Which orbitals give the best lower bound from a few operators: 7 electrons in 5 orbitals of CuCN⁻ with its Cu–C bond stretched to 4.20 Å

CuCN⁻, with its Cu–C bond stretched from 1.83 to 4.20 Å. It lies along z. Bond lengths in Å: C–N 1.17. We keep 7 electrons in 5 atom-centred combinations of ROHF/def2-SVP orbitals of the doublet, and freeze the other 36. They are 1 = dxy(Cu), 2 = sp(C), 3 = py(C), 4 = py(N), 5 = s(Cu).

Let a_p and b_p remove an up and a down electron from orbital p, and E_pq = a_p†a_q + b_p†b_q. Then H = Σ h_pq E_pq + ½ Σ (pq|rs) (E_pq E_rs − δ_qr E_ps) is defined by these rounded integrals, with h_pq = h_qp and (pq|rs) = (qp|rs) = (rs|pq). Any others are set to zero. That can drop small repulsion integrals, apart from their mean field, which we add to h. With that and the rounding, this H is only a model of the active space. Energies are in millihartree.
h11 = −2216, h22 = −1949, h33 = −1742, h44 = −1467, h55 = −1279, h25 = −14, h34 = −167
(11|11) = 1017, (11|22) = 141, (11|33) = 124, (11|44) = 98, (11|55) = 349, (22|22) = 597, (22|33) = 530, (22|44) = 299, (22|55) = 133, (33|33) = 615, (33|44) = 376, (33|55) = 118, (44|44) = 726, (44|55) = 94, (55|55) = 267
(15|15) = 6, (23|23) = 79, (24|24) = 3, (34|34) = 8
(11|25) = −8, (22|25) = 7, (22|34) = −19, (33|25) = 5, (33|34) = −11, (44|25) = 2, (44|34) = −15, (55|25) = −5
(23|24) = −10

E₀ is the lowest energy of this finite-basis H for 7 electrons with total spin 1/2. ⟨H⟩ is linear in the moments γ_pq = ⟨E_pq⟩ and Γ(pq|rs) = ⟨E_pq E_rs⟩ − δ_qr γ_ps, the spin-free one- and two-electron reduced density matrices (RDMs). As H is real, we can take the state to be real, with γ_pq = γ_qp and Γ(pq|rs) = Γ(rs|pq) = Γ(qp|sr). Minimizing ⟨H⟩ over all values of the moments that meet a chosen set of necessary conditions is a semidefinite program, and gives a lower bound (the variational 2-RDM method, or bootstrap).

Our operators are the excitations E_pq, the triplet excitations M_pq = √6 b_p†a_q, the singlet pairs S_pq = b_q a_p + b_p a_q, the triplet pairs T_pq = √6 a_q a_p, the hole pairs S† and T†, and c_p = √2 a_p and c†. The square roots only clear fractions. Averaging a state over all directions of its spin leaves γ and Γ unchanged, so we always do so, for trial states too. Then γ and Γ determine the averages of our operators' products. Normal ordering gives
⟨E_pq†E_rs⟩ = δ_pr γ_qs + Γ(qp|rs)
⟨M_pq†M_rs⟩ = 3δ_pr γ_qs − Γ(qp|rs) − 2Γ(qs|rp)
⟨S_pq†S_rs⟩ = Γ(pr|qs) + Γ(ps|qr)

The N-representability conditions that we impose are:
- Sum rules, two for the number of electrons and one for the total spin: Σ γ_pp = 7, Σ_r Γ(pq|rr) = 6γ_pq and Σ Γ(pq|qp) = −12.
- Box bounds: 0 ≤ γ_pp ≤ 2, 0 ≤ Γ(pp|qq) ≤ 4, and any other γ is within ±1 and Γ within ±2.
- ⟨A†A⟩ ≥ 0 for each single operator A above.
- The square O†O has ⟨O†O⟩ ≥ 0 for every real combination O of the operators in a chosen basis, so that their moment matrix ⟨A†B⟩ is positive semidefinite. It has a block for each type of operator, and the constant 1 counts as type E. Complete blocks give the P (S, T), Q (S†, T†) and G (E, M) conditions.

This H is small enough to diagonalize, so we do that first. To make a trial state, we take the main kets of the exact lowest state, and optimize and round their amplitudes. This trial state, which we don't normalize, gives an upper bound. In its kets, pq creates the singlet pair a_p†b_q† + a_q†b_p†, pp creates a_p†b_p†, and a lone p creates a_p†.
ψ = 50|11 22 34 5⟩ + 46|11 22 44 5⟩ + 28|11 22 33 5⟩ − 5|11 34 55 2⟩ − 4|11 33 44 5⟩ − 4|11 44 55 2⟩ − 3|11 33 55 2⟩
Its energy is U ≈ −7375.578, and its correlation energy, counted from the determinant of its most occupied natural orbitals, is 26. The orbitals hold 2.00, 1.99, 0.83, 1.17 and 1.01 electrons. By the gap we mean U minus the lower bound, and by a gain or loss a rise or fall of the lower bound. We also solve with complete blocks beforehand, and use that bound and E₀ to judge our progress and decide when to stop.

We start with these operators in the basis:
Complete blocks: S†, T†
The bound is then −7399.97.

A complete block is the same condition in any orbitals, but a few operators are not, and nor are the box bounds. We add up to 10 operators in these orbitals, and then start again in localized orbitals that span the same space. To set that budget, we made a first run in each set of orbitals, not shown here. Each could go past 9 operators while its gap was still large, but had to stop once it had 21 or more. They added 11 and 10 respectively. We took the smallest number, but at least 9. At each step we look for single operators or small groups that would rule out the current minimizer, and shortlist them, mainly by cheap estimates that use ψ. We try each candidate by solving again, and keep the one that raises the bound most per operator. Those that we show or work through are picked afterwards: the winner, and a sample that favours large gains and violations. Choices are made before rounding, and ties or very near ties are broken arbitrarily. Gains, losses and computed bounds follow from the rounded gaps, so a very small gain or loss shows as zero. Moments, matrix entries, weights and other diagnostics are each rounded from unrounded values, so they can disagree in the last digits, or show as zero when small. Numbers are computed in floating point unless they are called proved. Proved bounds are rounded outwards, and the windows between them come from the printed numbers, as do percentages. By the minimizer we mean the optimal moments, taken near their analytic centre if they aren't unique.

The dual solution is a certificate: it writes ⟨H⟩ as the bound plus nonnegative terms, such as weighted squares. A term's slack is its value in ψ, so the slacks add up to the gap and show where the bound, or ψ, falls short. In a tight certificate, an operator's square can therefore have a large weight only if the operator nearly annihilates ψ. A certificate's split into squares isn't unique, so squares that we quote in different places can come from different splits. If a square averages to −v at the minimizer, forcing it up to zero should raise the bound by about kv²/2, where k is its stiffness. A new operator often gains more than that, since it allows other squares too. One extra solve gives the stiffness of every square: 1/k = gᵀ(∇²Φ)⁻¹g, where g is the gradient of that average with respect to the independent moments, and Φ = −μ Σ log det is the interior-point solver's barrier, summed over the blocks and scalar inequalities, at the central path's point with μ = gap/200.

Step 1. The gap is 24.39. We try 22 candidates, and show 9.
Terms with most slack, taking at most one from each block: the square of S44† + 0.76 S34† + 0.68 S33† + 0.58 S22† + … with weight 65 has 11; the square of T45† + 0.89 T35† + 0.12 T23† + 0.1 T24† with weight 61 has 8.
(a) The minimizer has Γ(44|44) = 0.36 (0.54 in ψ), Γ(34|34) = 0.20 (0.33 in ψ; coefficient 8 in ⟨H⟩, counting every term with this moment), Γ(34|44) = 0.62 (0.58 in ψ; coefficient −30 in ⟨H⟩), Γ(33|33) = 0.14, Γ(33|34) = 0.36, Γ(33|44) = 0.76 and Γ(34|43) = 0.76. For O = S44 − 0.9 S34 + 0.5 S33,
⟨O†O⟩ = 2Γ(44|44) + 0.81[Γ(33|44) + Γ(34|43)] + 0.5Γ(33|33) − 3.6Γ(34|44) + 2Γ(34|34) − 1.8Γ(33|34) = 0.72 + 1.23 + 0.07 − 2.23 + 0.40 − 0.65 = −0.46, against 0.13 in ψ.
Adding S33, S34 and S44 would give the enlarged matrix the lowest eigenvalue −0.23, whose eigenvector's square has stiffness 170, which suggests a gain of 4.5. They gain 8.38.
(b) The minimizer has Γ(34|43) = 0.760 (0.63 in ψ; coefficient 8 in ⟨H⟩), Γ(33|44) = 0.760 (0.64 in ψ), γ33 = 0.874, γ44 = 1.126, Γ(33|33) = 0.142 and Γ(44|44) = 0.357. For O = M33 + M44,
⟨O†O⟩ = [3γ33 − 3Γ(33|33)] + [3γ44 − 3Γ(44|44)] − 2[Γ(33|44) + 2Γ(34|43)] = 2.196 + 2.307 − 4.560 = −0.057, against 0 in ψ.
Adding M33 and M44 would give eigenvalue −0.031 and stiffness 750, so we expect 0.36. They gain 0.59.
(c) For O = S44 − 0.7 S34,
⟨O†O⟩ = 2Γ(44|44) + 0.49[Γ(33|44) + Γ(34|43)] − 2.8Γ(34|44) = 0.71 + 0.74 − 1.74 = −0.29, against 0.071 in ψ.
Adding S34 and S44 would give eigenvalue −0.19 and stiffness 91, so we expect 1.6. They gain 1.58.
Gains from other candidates: E24, E53 and E54 → 1.03; E33, E43 and E44 → 1.36; M23, M42 and M53 → 0.94; M33 and M34 → 0.27; M33 and M43 → 1.92; M34 and M44 → 7.64.
We keep M34 and M44. The operator M44 + 0.8 M34 puts an electron into the bonding combination of py(N) and py(C), φ4 + 0.8φ3 (where φ_p is orbital p), which already holds 1.95 electrons. So its square averages to only 0.13 in ψ, against 1.9 for M44 alone. The new certificate has M44 in the square of M34 + 0.76 M44, with weight 28.

Step 2. The gap is 16.75. We try 22 candidates, and show 9.
(a) The minimizer has γ33 = 0.778 (0.83 in ψ), Γ(35|53) = −0.458 (−0.42 in ψ; coefficient 0 in ⟨H⟩), γ44 = 1.121 (1.17 in ψ), γ34 = 0.898, Γ(35|54) = −0.464 and Γ(45|54) = −0.588. For O = E53 − 0.8 E54,
⟨O†O⟩ = [γ33 + Γ(35|53)] + 0.64[γ44 + Γ(45|54)] − 1.6[γ34 + Γ(35|54)] = 0.320 + 0.341 − 0.694 = −0.033, against 0.043 in ψ.
Adding E53 and E54 would give eigenvalue −0.021 and stiffness 590, so we expect 0.13. They gain 0.28.
(b) The minimizer has Γ(33|44) = 0.71 (0.64 in ψ), Γ(34|44) = 0.54 (0.58 in ψ; coefficient −30 in ⟨H⟩), Γ(34|43) = 0.71 and Γ(44|44) = 0.41. For O = M43 − 0.4 M44,
⟨O†O⟩ = [3γ33 − 2Γ(33|44) − Γ(34|43)] + 0.16[3γ44 − 3Γ(44|44)] − 0.8[3γ34 − 3Γ(34|44)] = 0.20 + 0.34 − 0.86 = −0.32, against 0.049 in ψ.
Adding M43 would give eigenvalue −0.27 and stiffness 210, so we expect 7.7. It gains 3.26.
(c) The minimizer has Γ(33|33) = 0 (0.20 in ψ) and Γ(34|34) = 0.27. For O = S33 − 0.5 S44,
⟨O†O⟩ = 2Γ(33|33) + 0.5Γ(44|44) − 2Γ(34|34) = 0.00 + 0.21 − 0.54 = −0.33, against 0.023 in ψ.
Adding S33 and S44 would give eigenvalue −0.27 and stiffness 310, so we expect 11. They gain 6.65.
Gains from other candidates: E23, E53 and E54 → 0.74; E24, E53 and E54 → 0.73; E33 and E34 → 0.20; E33, E34 and E44 → 1.30; E33, E34 and E55 → 0.86; S33 and S34 → 2.02.
We keep S33 and S44. To see why S33 and S44 go together, note that S33|11 22 33 5⟩ = S44|11 22 44 5⟩. These kets have amplitudes 28 and 46 in ψ, so they cancel in S33 − 0.61 S44. Its square averages to 0.011 in ψ, against 0.40 for S33 alone. The new certificate has S44 in the square of S33 − 0.62 S44, with weight 24.

Step 3. The gap is 10.10. We try 21 candidates, and show 7.
Slack in each block or other part of the certificate, leaving out any that rounds to zero: single operators 0.3, M 0.4, S 0.3, S† 4.6, T† 4.5.
Terms with most slack: the square of T45† + 0.84 T35† + 0.15 T23† + 0.03 T24† with weight 28 has 3.6; the square of S22† + 0.74 S44† + 0.4 S34† + 0.26 S33† + … with weight 82 has 2.9.
(a) The minimizer has Γ(44|44) = 0.44 (0.54 in ψ), Γ(34|44) = 0.605 (0.581 in ψ; coefficient −30 in ⟨H⟩), Γ(34|43) = 0.52 (0.63 in ψ; coefficient 8 in ⟨H⟩) and Γ(33|44) = 0.68. For O = S44 − 0.9 S34,
⟨O†O⟩ = 2Γ(44|44) + 0.81[Γ(33|44) + Γ(34|43)] − 3.6Γ(34|44) = 0.88 + 0.97 − 2.18 = −0.33, against 0.012 in ψ.
Adding S34 would give eigenvalue −0.19 and stiffness 170, so we expect 3.1. It gains 2.17.
(b) The minimizer has Γ(44|44) = 0.44 (0.54 in ψ) and Γ(34|43) = 0.52 (0.63 in ψ; coefficient 8 in ⟨H⟩). For A = E44, B = E43 and C = E55,
⟨A†A⟩ = γ44 + Γ(44|44) = 1.59
⟨A†B⟩ = γ34 + Γ(34|44) = 1.51, ⟨B†B⟩ = γ33 + Γ(34|43) = 1.35
⟨A†C⟩ = Γ(44|55) = 1.20, ⟨B†C⟩ = Γ(34|55) = 0.88, ⟨C†C⟩ = γ55 + Γ(55|55) = 1.18
So O = A − 0.8B − 0.4C has ⟨O†O⟩ = −0.17, against 0.043 in ψ.
Adding E43, E44 and E55 would give eigenvalue −0.10 and stiffness 270, so we expect 1.4. They gain 1.02.
(c) The minimizer has Γ(34|55) = 0.879 (0.94 in ψ; coefficient 0 in ⟨H⟩), γ33 = 0.829, γ34 = 0.904, γ44 = 1.147, Γ(33|55) = 0.87, Γ(35|53) = −0.35, Γ(35|54) = −0.51, Γ(44|55) = 1.20 and Γ(45|54) = −0.54. For O = M53 − 0.9 M54,
⟨O†O⟩ = [3γ33 − 2Γ(33|55) − Γ(35|53)] + 0.81[3γ44 − 2Γ(44|55) − Γ(45|54)] − 1.8[3γ34 − 2Γ(34|55) − Γ(35|54)] = 1.10 + 1.28 − 2.64 = −0.26, against 0.15 in ψ.
Adding M53 and M54 would give eigenvalue −0.14 and stiffness 48, so we expect 0.47. They gain 0.32, though neither helps alone.
Gains from other candidates: E23, E24 and E32 → 0.27; E24, E32 and E53 → 0.07; E43 and E44 → 0.24; M25, M33 and M55 → 0.39.
We keep S34, which takes a singlet pair from py(C) and py(N). The operator S34 − 0.8 S44 takes an electron from the antibonding combination of py(C) and py(N), φ3 − 0.8φ4, which holds only 0.05 electrons. So its square averages to only 0.10 in ψ, against 1.3 for S34 alone. The new certificate has S34 in the square of S34 − 0.85 S44 − 0.44 S33, with weight 15.

Step 4. The gap is 7.93. We try 22 candidates, and show 8.
The off-diagonal moments that lower the minimizer's energy most, relative to ψ, are Γ(23|23) = −0.13 (−0.05 in ψ; coefficient 79 in ⟨H⟩), Γ(11|25) = 0.34 (0.19 in ψ; coefficient −16 in ⟨H⟩), γ25 = 0.17 (0.10 in ψ; coefficient −28 in ⟨H⟩) and Γ(23|24) = 0.14 (0.05 in ψ; coefficient −20 in ⟨H⟩).
add | lowest eigenvector of the enlarged matrix | eigenvalue −v | eigenvector's square in ψ | k | kv²/2 | gain
E23, E54 | 0.9 E23 + 0.3 E54 | −0.010 | 0.037 | 470 | 0.02 | 0.02
E24, E32 | E24 − 0.1 E32 | −0.014 | 0.014 | 640 | 0.06 | 0.04
E24, E53, E54 | 0.7 E53 + 0.6 E24 − 0.5 E54 | −0.053 | 0.021 | 620 | 0.87 | 0.92
E53, E54 | 0.8 E53 − 0.6 E54 | −0.027 | 0.026 | 370 | 0.13 | 0.32
M23, M42, M53 | 0.9 M23 + 0.3 M53 + 0.2 M42 | −0.033 | 0.089 | 1200 | 0.65 | 0.53
M25, M33 | 0.7 M33 − 0.5 M34 + 0.4 M25 + 0.3 M44 | −0.085 | 0.0051 | 91 | 0.33 | 1.05
M43 | 0.9 M43 − 0.4 M44 + 0.07 M34 | −0.048 | 0.0009 | 930 | 1.1 | 1.03
S22 | 0.7 S34 − 0.6 S33 − 0.4 S44 − 0.1 S22 | −0.045 | 0.021 | 2100 | 2.1 | 1.50
We keep S22, which takes a singlet pair from sp(C).

Step 5. The gap is 6.43. We try 22 candidates, and show 8.
add | eigenvector | −v | in ψ | k | kv²/2 | gain
E24, E53, E54 | 0.6 E53 + 0.6 E24 − 0.4 E54 | −0.038 | 0.020 | 740 | 0.53 | 0.90
E25, E33 | E25 − 0.3 E33 | −0.0083 | 0.047 | 6500 | 0.22 | 0.21
E25, E33, E52 | 0.9 E25 − 0.3 E33 + 0.1 E52 | −0.017 | 0.062 | 4500 | 0.65 | 0.40
M25, M33, M43 | 0.6 M33 − 0.5 M34 − 0.5 M43 + 0.4 M44 + … | −0.093 | 0.0027 | 140 | 0.61 | 2.58
M25, M33, M55 | 0.7 M33 − 0.5 M34 + 0.4 M25 + 0.3 M44 + … | −0.078 | 0.0037 | 110 | 0.33 | 2.35
M33 | 0.8 M33 − 0.5 M34 + 0.4 M44 | −0.048 | 0.0003 | 840 | 1.0 | 2.23
M43 | 0.9 M43 + 0.3 M34 − 0.2 M44 | −0.032 | 0.0001 | 1600 | 0.82 | 1.88
S25 | 0.7 S34 − 0.6 S33 − 0.4 S44 + 0.07 S25 + … | −0.0054 | 0.020 | 2000 | 0.03 | 0.08
We keep M33, which flips the spin in py(C). The operator M33 − 0.8 M34 takes an electron from the antibonding combination of py(C) and py(N), φ3 − 0.8φ4, which holds only 0.05 electrons. So its square averages to only 0.13 in ψ, against 1.9 for M33 alone. The new certificate has M33 in the square of M33 − 0.65 M34 + 0.42 M44, with weight 52, and its cross terms with M33 supply −202 of the coefficient −334 of γ34 in ⟨H⟩.

Step 6. The gap is 4.20. We try 22 candidates, and show 9.
Slack by part: single operators 0.16, M 0.04, S 0.36, S† 1.19, T† 2.45.
Terms with most slack: the square of T24† − 0.81 T45† − 0.27 T35† + 0.08 T23† with weight 8.2 has 1.8; the square of S23† + 0.25 S24† + 0.21 S45† + 0.1 S35† with weight 56 has 0.7.
(a) The minimizer has Γ(23|45) = −0.21 (−0.05 in ψ; coefficient 0 in ⟨H⟩) and Γ(25|33) = 0.32 (0.08 in ψ; coefficient 10 in ⟨H⟩). For A = M34, B = M33, C = M43 and D = M25,
⟨A†A⟩ = 3γ44 − 2Γ(33|44) − Γ(34|43) = 1.542
⟨A†B⟩ = 3γ34 − 3Γ(33|34) = 1.724, ⟨B†B⟩ = 3γ33 − 3Γ(33|33) = 1.932
⟨A†C⟩ = −3Γ(34|34) = −0.951, ⟨B†C⟩ = −3Γ(33|34) = −1.057, ⟨C†C⟩ = 3γ33 − 2Γ(33|44) − Γ(34|43) = 0.589
⟨A†D⟩ = −2Γ(23|45) − Γ(25|43) = 0.021, ⟨B†D⟩ = −2Γ(23|35) − Γ(25|33) = −0.059, ⟨C†D⟩ = −2Γ(24|35) − Γ(25|34) = 0.046, ⟨D†D⟩ = 3γ55 − 2Γ(22|55) − Γ(25|52) = 0.23
So O = A − 0.6B + 0.6C − 0.3D has ⟨O†O⟩ = −0.029, against 0.0040 in ψ.
Adding M25 and M43 would give eigenvalue −0.025 and stiffness 280, so we expect 0.09. They gain 0.35, and separately they gain 0.11 and 0.23.
(b) The minimizer has Γ(25|33) = 0.32 (0.08 in ψ; coefficient 10 in ⟨H⟩). For A = M23 and B = M53,
⟨A†A⟩ = 3γ33 − 2Γ(22|33) − Γ(23|32) = 0.227
⟨A†B⟩ = −Γ(23|35) − 2Γ(25|33) = −0.503, ⟨B†B⟩ = 3γ33 − 2Γ(33|55) − Γ(35|53) = 1.050
So O = A + 0.5B has ⟨O†O⟩ = −0.014, against 0.21 in ψ.
Adding M23 and M53 would give eigenvalue −0.011 and stiffness 540, so we expect 0.03. They gain 0.03, though neither helps alone.
(c) The minimizer has Γ(25|33) = 0.316 (0.08 in ψ; coefficient 10 in ⟨H⟩), γ33 = 0.84, γ55 = 1.075, Γ(25|52) = −0.997 and Γ(33|33) = 0.20. For O = E25 − 0.3 E33,
⟨O†O⟩ = [γ55 + Γ(25|52)] + 0.09[γ33 + Γ(33|33)] − 0.6Γ(25|33) = 0.0780 + 0.0936 − 0.1896 = −0.0180, against 0.055 in ψ.
Adding E25 and E33 would give eigenvalue −0.016 and stiffness 11000, so we expect 1.4. They gain 0.47.
Gains from other candidates: E23, E53 and E54 → 0.18; E25, E33 and E52 → 0.65; M25 → 0.11; M25 and M55 → 0.12; M43 → 0.23; S25 → 0.04.
We keep E25 and E33.

Step 7. The gap is 3.73. We try 15 candidates, and show 7.
Off the diagonal, the energy is lowered most by Γ(11|25) = 0.38 (0.19 in ψ; coefficient −16 in ⟨H⟩), γ25 = 0.19 (0.10 in ψ; coefficient −28 in ⟨H⟩), Γ(23|23) = −0.063 (−0.046 in ψ; coefficient 79 in ⟨H⟩) and Γ(25|55) = 0.19 (0.10 in ψ; coefficient −10 in ⟨H⟩).
add | eigenvector | −v | in ψ | k | kv²/2 | gain
E11 | 0.9 E25 − 0.4 E33 + 0.06 E11 | −0.0050 | 0.050 | 18000 | 0.23 | 0.13
E52 | E25 − 0.3 E33 + 0.09 E52 | −0.0069 | 0.054 | 18000 | 0.43 | 0.18
E55 | 0.9 E25 − 0.4 E33 + 0.2 E55 | −0.018 | 0.068 | 5400 | 0.87 | 0.42
M22 | 0.8 M33 − 0.6 M34 + 0.3 M44 − 0.1 M22 | −0.0032 | 0.00091 | 15000 | 0.08 | 0.10
M25 | 0.7 M33 − 0.5 M34 + 0.4 M25 + 0.3 M44 | −0.073 | 0.0078 | 53 | 0.14 | 0.12
M43 | 0.6 M43 − 0.5 M33 + 0.5 M34 − 0.4 M44 | −0.0049 | 0.00023 | 14000 | 0.17 | 0.24
S25 | 0.7 S34 − 0.6 S33 − 0.4 S44 + 0.05 S25 + … | −0.0025 | 0.0051 | 1400 | <0.01 | 0.01
We keep E55, which counts the electrons in s(Cu). The new certificate has E55 in the square of E25 − 0.44 E33 + 0.2 E55, with weight 22.

With 10 operators added, the bound is −7378.89 and the gap is 3.31.

The sum-of-squares certificate for the conditions that we chose, rounded to rational numbers and verified in exact arithmetic, proves E₀ ≥ −7378.89. These are some of its main squares:
weight | operator | slack
94 | S44† − 0.43 S33† + 0.17 S34† − 0.03 S22† | 0.01
86 | S34 − 0.98 S33 − 0.5 S44 − 0.08 S22 | 0.35
54 | M33 − 0.66 M34 + 0.41 M44 | 0.02
The operator S34† + 1.2 S44† puts an electron into the bonding combination of py(C) and py(N), φ3 + 1.2φ4, which already holds 1.95 electrons. So its square averages to only 0.14 in ψ, against 1.3 for S34† alone.

With the trial state, we have proved −7378.89 ≤ E₀ ≤ −7375.57, a window of 3.32, or 13% of ψ's correlation energy. Our earlier diagonalization gave E₀ ≈ −7375.66, so the lower bound is off by 3.23 and the upper by 0.09.

Now take localized orbitals. In terms of the first set of orbitals χ, they are:
1 = dxy(Cu) ≈ χ1
2 = sp(C) ≈ χ2 + 0.09χ5
3 = πy(C–N) ≈ 0.64χ3 + 0.77χ4
4 = s(Cu) ≈ −0.09χ2 + χ5
5 = πy*(C–N) ≈ 0.77χ3 − 0.64χ4
The integrals are rounded afresh, so E₀ may change a little:
h11 = −2213, h22 = −1946, h33 = −1738, h44 = −1280, h55 = −1471, h24 = 47, h35 = −166
(11|11) = 1017, (11|22) = 141, (11|33) = 107, (11|44) = 348, (11|55) = 115, (22|22) = 592, (22|33) = 372, (22|44) = 135, (22|55) = 453, (33|33) = 522, (33|44) = 104, (33|55) = 511, (44|44) = 266, (44|55) = 112, (55|55) = 550
(14|14) = 6, (23|23) = 24, (24|24) = 3, (25|25) = 58, (35|35) = 143
(11|24) = 10, (11|35) = 13, (22|24) = −35, (22|35) = 109, (33|24) = −21, (33|35) = −54, (44|24) = 7, (44|35) = 12, (55|24) = −27, (55|35) = −5
(23|25) = 35, (23|34) = −2, (23|45) = −3, (24|35) = −8, (25|34) = −3, (25|45) = −5

As before, we first diagonalize H, solve with complete blocks, and make a trial state:
ψ = 20|11 22 33 4⟩ − 3|11 22 55 4⟩ − |11 33 55 4⟩
Its energy is U ≈ −7371.520, and its correlation energy, counted from its first ket, is 26. The orbitals hold 2.00, 2.00, 1.96, 1.00 and 0.05 electrons, each rounded separately.

With the same starting basis, the bound is −7385.27.

Step 1. The gap is 13.75. We try 22 candidates, and show 9.
Slack by part: single operators 1.8, S† 6.2, T† 5.8.
Terms with most slack: the square of T34† + 0.12 T23† − 0.1 T45† − 0.06 T25† with weight 48 has 4.6; the square of S33† + 0.75 S22† + 0.3 S55† − 0.22 S24† + … with weight 92 has 4.4.
(a) The minimizer has Γ(35|35) = −0.38 (−0.29 in ψ; coefficient 143 in ⟨H⟩), Γ(35|53) = −0.032 (−0.005 in ψ; coefficient 143 in ⟨H⟩), γ33 = 1.92 and γ55 = 0.067. For O = E35 + 0.2 E53,
⟨O†O⟩ = [γ55 + Γ(35|53)] + 0.04[γ33 + Γ(35|53)] + 0.4Γ(35|35) = 0.035 + 0.076 − 0.152 = −0.041, against 0.0049 in ψ.
Adding E35 and E53 would give eigenvalue −0.039 and stiffness 4300, so we expect 3.3. They gain 2.81.
(b) The minimizer has Γ(35|55) = 0.14 (0.00 in ψ; coefficient −10 in ⟨H⟩), Γ(33|55) = 0.03 and Γ(55|55) = 0.02. For O = M35 + M55,
⟨O†O⟩ = [3γ55 − 2Γ(33|55) − Γ(35|53)] + [3γ55 − 3Γ(55|55)] − 6Γ(35|55) = 0.17 + 0.14 − 0.84 = −0.53, against 0.13 in ψ.
Adding M35 and M55 would give eigenvalue −0.28 and stiffness 10, so we expect 0.39. They gain 0.33. The new minimizer satisfies this square mainly by moving Γ(35|55) from 0.145 to 0.058.
(c) The minimizer has Γ(35|55) = 0.145 (0.00 in ψ; coefficient −10 in ⟨H⟩) and γ35 = 0.06. For O = M35 + 0.8 M55 − 0.2 M53,
⟨O†O⟩ = [3γ55 − 2Γ(33|55) − Γ(35|53)] + 0.64[3γ55 − 3Γ(55|55)] + 0.04[3γ33 − 2Γ(33|55) − Γ(35|53)] − 4.8Γ(35|55) + 1.2Γ(35|35) − 0.32[3γ35 − 3Γ(35|55)] = 0.17 + 0.09 + 0.23 − 0.70 − 0.46 + 0.08 = −0.59, against 0.015 in ψ.
Adding M35, M53 and M55 would give eigenvalue −0.35 and stiffness 18, so we expect 1.1. They gain 6.53.
Gains from other candidates: M25 and M52 → 0.15; M33 and M35 → 0.16; M35 and M53 → 2.88; M43 and M45 → 0.25; S33, S35 and S55 → 4.61; S35 and S55 → 0.57.
We keep M35, M53 and M55. Note that M35|11 22 55 4⟩ = −M53|11 22 33 4⟩. These kets have amplitudes −3 and 20 in ψ, so they cancel in M35 − 0.15 M53. Its square averages to 0 in ψ, against 0.13 for M35 alone. The new certificate has M53 in the square of M35 − 0.17 M53 + 0.05 M55, with weight 132, and its cross terms with M53 supply 134 of the coefficient 143 of Γ(35|35) in ⟨H⟩.

Step 2. The gap is 7.22. We try 22 candidates, and show 10.
Terms with most slack: the square of T23† − 0.61 T25† − 0.57 T34† − 0.25 T45† with weight 10 has 1.9; the square of S22† + 0.41 S35† − 0.36 S24† + 0.12 S55† + … with weight 113 has 1.7.
add | eigenvector | −v | in ψ | k | kv²/2 | gain
E25, E43, E45 | 0.7 E45 − 0.7 E25 − 0.1 E43 | −0.046 | 0.027 | 56 | 0.06 | 0.10
E25, E45 | 0.8 E45 − 0.6 E25 | −0.034 | 0.017 | 110 | 0.06 | 0.10
E35, E42, E53 | 0.9 E35 − 0.3 E42 + 0.2 E53 | −0.10 | 0.078 | 810 | 4.1 | 3.33
M22 | 0.8 M55 − 0.5 M35 − 0.2 M22 + 0.07 M53 | −0.0055 | <0.00001 | 85 | <0.01 | 0.04
M24 | 0.9 M55 + 0.4 M24 − 0.05 M35 + … | −0.044 | 0.0017 | 21 | 0.02 | 0.04
M25, M43, M52 | M25 + 0.2 M43 − 0.1 M52 | −0.021 | 0.091 | 460 | 0.10 | 0.10
M25, M45 | 0.9 M45 + 0.3 M25 | −0.016 | 0.067 | 250 | 0.03 | 0.08
M33 | 0.9 M55 − 0.5 M33 + … | −0.0082 | 0.0013 | 180 | 0.01 | 0.02
S22, S33, S55 | S55 + 0.2 S33 + 0.1 S22 | −0.029 | 0.012 | 260 | 0.11 | 1.94
S25, S45 | 0.9 S25 − 0.5 S45 | −0.014 | 0.039 | 89 | 0.01 | 0.01
We keep E35, E42 and E53. Note that E35|11 22 55 4⟩ = E53|11 22 33 4⟩. These kets have amplitudes −3 and 20 in ψ, so they cancel in E35 + 0.15 E53. Its square averages to 0 in ψ, against 0.044 for E35 alone. The new certificate has E53 in the square of E35 + 0.16 E53 − 0.04 E42, with weight 167, and its cross terms with E53 supply 54 of the coefficient 143 of Γ(35|35) in ⟨H⟩.

Step 3. The gap is 3.89. We try 22 candidates, and show 9.
Terms with most slack: the square of S22† − 0.4 S24† + 0.34 S35† + 0.1 S55† + … with weight 115 has 1.5; the square of T24† with weight 70 has 0.5.
(a) The minimizer has Γ(25|54) = 0.11 (0.00 in ψ; coefficient −10 in ⟨H⟩), Γ(22|55) = 0.08, Γ(24|55) = 0.02, Γ(25|52) = −0.04, Γ(44|55) = 0.08 and Γ(45|54) = −0.06. For O = S45 − 0.9 S25,
⟨O†O⟩ = [Γ(44|55) + Γ(45|54)] + 0.81[Γ(22|55) + Γ(25|52)] − 1.8[Γ(24|55) + Γ(25|54)] = 0.020 + 0.032 − 0.234 = −0.182, against 0.060 in ψ.
Adding S25 and S45 would give eigenvalue −0.10 and stiffness 62, so we expect 0.31. They gain 0.12.
(b) The minimizer has Γ(24|53) = 0.023 (0.000 in ψ; coefficient −16 in ⟨H⟩), Γ(24|35) = 0.037 (0.00 in ψ; coefficient −16 in ⟨H⟩), γ33 = 1.95, γ44 = 1.018, γ55 = 0.057, Γ(24|42) = −0.994, Γ(35|35) = −0.314 and Γ(35|53) = −0.005. For O = E35 − 0.7 E24 + 0.2 E53,
⟨O†O⟩ = [γ55 + Γ(35|53)] + 0.49[γ44 + Γ(24|42)] + 0.04[γ33 + Γ(35|53)] − 1.4Γ(24|53) + 0.4Γ(35|35) − 0.28Γ(24|35) = 0.052 + 0.012 + 0.078 − 0.032 − 0.126 − 0.010 = −0.026, against 0.0061 in ψ.
Adding E24 would give eigenvalue −0.019 and stiffness 3300, so we expect 0.60. It gains 0.48.
Gains from other candidates: E25, E43 and E45 → 0.12; E25, E45 and E52 → 0.20; E44 → 0.19; M24 → 0.24; M25, M45 and M52 → 0.24; M33 → 0.02; S25, S34 and S45 → 0.12.
We keep E24, which moves an electron from s(Cu) to sp(C). Since E24 puts an electron into the nearly full sp(C), it nearly annihilates ψ, and its square averages to only 0.0024 there. The new certificate has E24 in the square of E35 + 0.16 E53 − 0.07 E24 − 0.03 E42, with weight 161, and its cross terms with E24 supply −3.6 of the coefficient −16 of Γ(24|35) in ⟨H⟩.

Step 4. The gap is 3.41. We try 22 candidates, and show 9.
(a) The minimizer has Γ(25|54) = 0.095 (0.00 in ψ; coefficient −10 in ⟨H⟩), γ44 = 1.01, γ55 = 0.06, Γ(22|44) = 1.99, Γ(24|42) = −0.99, Γ(24|55) = 0.01 and Γ(55|55) = 0.06. For O = M55 + 0.9 M24,
⟨O†O⟩ = [3γ55 − 3Γ(55|55)] + 0.81[3γ44 − 2Γ(22|44) − Γ(24|42)] − 1.8[Γ(24|55) + 2Γ(25|54)] = 0.00 + 0.03 − 0.36 = −0.33, against 0.006 in ψ.
Adding M24 would give eigenvalue −0.18 and stiffness 11, so we expect 0.18. It gains 0.13.
(b) The minimizer has Γ(25|52) = −0.04 and Γ(45|54) = −0.05. For O = E25 − E45,
⟨O†O⟩ = [γ55 + Γ(25|52)] + [γ55 + Γ(45|54)] − 2Γ(25|54) = 0.020 + 0.010 − 0.190 = −0.160, against 0.029 in ψ.
Adding E25 and E45 would give eigenvalue −0.085 and stiffness 42, so we expect 0.15. They gain 0.10, though neither helps alone.
(c) The minimizer has Γ(23|23) = 0.0295 (0.015 in ψ; coefficient 24 in ⟨H⟩), γ22 = 1.982, γ33 = 1.9503 and Γ(23|32) = −1.9376. For O = E23 − 0.6 E32,
⟨O†O⟩ = [γ33 + Γ(23|32)] + 0.36[γ22 + Γ(23|32)] − 1.2Γ(23|23) = 0.0127 + 0.0160 − 0.0354 = −0.0067, against 0.0031 in ψ.
Adding E23 and E32 would give eigenvalue −0.0049 and stiffness 650, so we expect 0.01. They gain 0.02, though neither helps alone.
Gains from other candidates: E25, E45 and E52 → 0.17; E25 and E52 → 0.03; M25 and M45 → 0.04; M25, M45 and M52 → 0.14; M42 → 0.05; S25 and S45 → 0.08.
We keep M24, which moves an electron from s(Cu) to sp(C) and flips its spin. Since M24 puts an electron into the nearly full sp(C), it nearly annihilates ψ, and its square averages to only 0.0073 there. The new certificate has M24 in the square of M35 − 0.36 M55 − 0.16 M53 − 0.12 M24, with weight 14, and its cross terms with M24 supply −2.4 of the coefficient −10 of Γ(25|54) in ⟨H⟩.

In tables, O combines the new operators, and perhaps some already in the basis, so that its square has a negative average at the minimizer.

Steps 5 and 6, showing only what we keep:
step | gap | add | O | ⟨O†O⟩ | in ψ | gain
5 | 3.28 | E44 | E35 + 0.16 E53 − 0.03 E42 − 0.03 E44 | −0.0012 | 0.0020 | 0.12
6 | 3.16 | E22 | E35 − 0.27 E44 + 0.16 E53 + 0.13 E22 | −0.0021 | 0.00047 | 0.12

With 10 operators added, the bound is −7374.56 and the gap is 3.04.

The sum-of-squares certificate for the conditions that we chose, rounded to rational numbers and verified in exact arithmetic, proves E₀ ≥ −7374.57. These are some of its main squares:
weight | operator | slack
185 | E35 + 0.16 E53 − 0.08 E44 − 0.06 E24 + … | 0.22
148 | S22† + 0.12 S35† + 0.1 S55† + 0.04 S33† + … | 1.00
63 | M35 − 0.16 M53 + 0.16 M55 − 0.04 M24 | 0.05

With the trial state, we have proved −7374.57 ≤ E₀ ≤ −7371.51, a window of 3.06, or 12% of ψ's correlation energy. Our earlier diagonalization gave E₀ ≈ −7371.86, so the lower bound is off by 2.71 and the upper by 0.35.

Each set of orbitals has its own trial state, and complete blocks would leave them gaps of 0.328 and 0.606. So to compare them, we give how far each gap is above that:
operators added, at most | atom-centred orbitals | localized orbitals
0 | 24.06 | 13.14
2 | 16.42 | 13.14
4 | 9.77 | 6.61
6 | 6.10 | 3.28
8 | 3.87 | 2.67
10 | 2.98 | 2.43
Our first run in localized orbitals did better within the budget than the one shown, and reached a gap of 1.845 with 10 operators.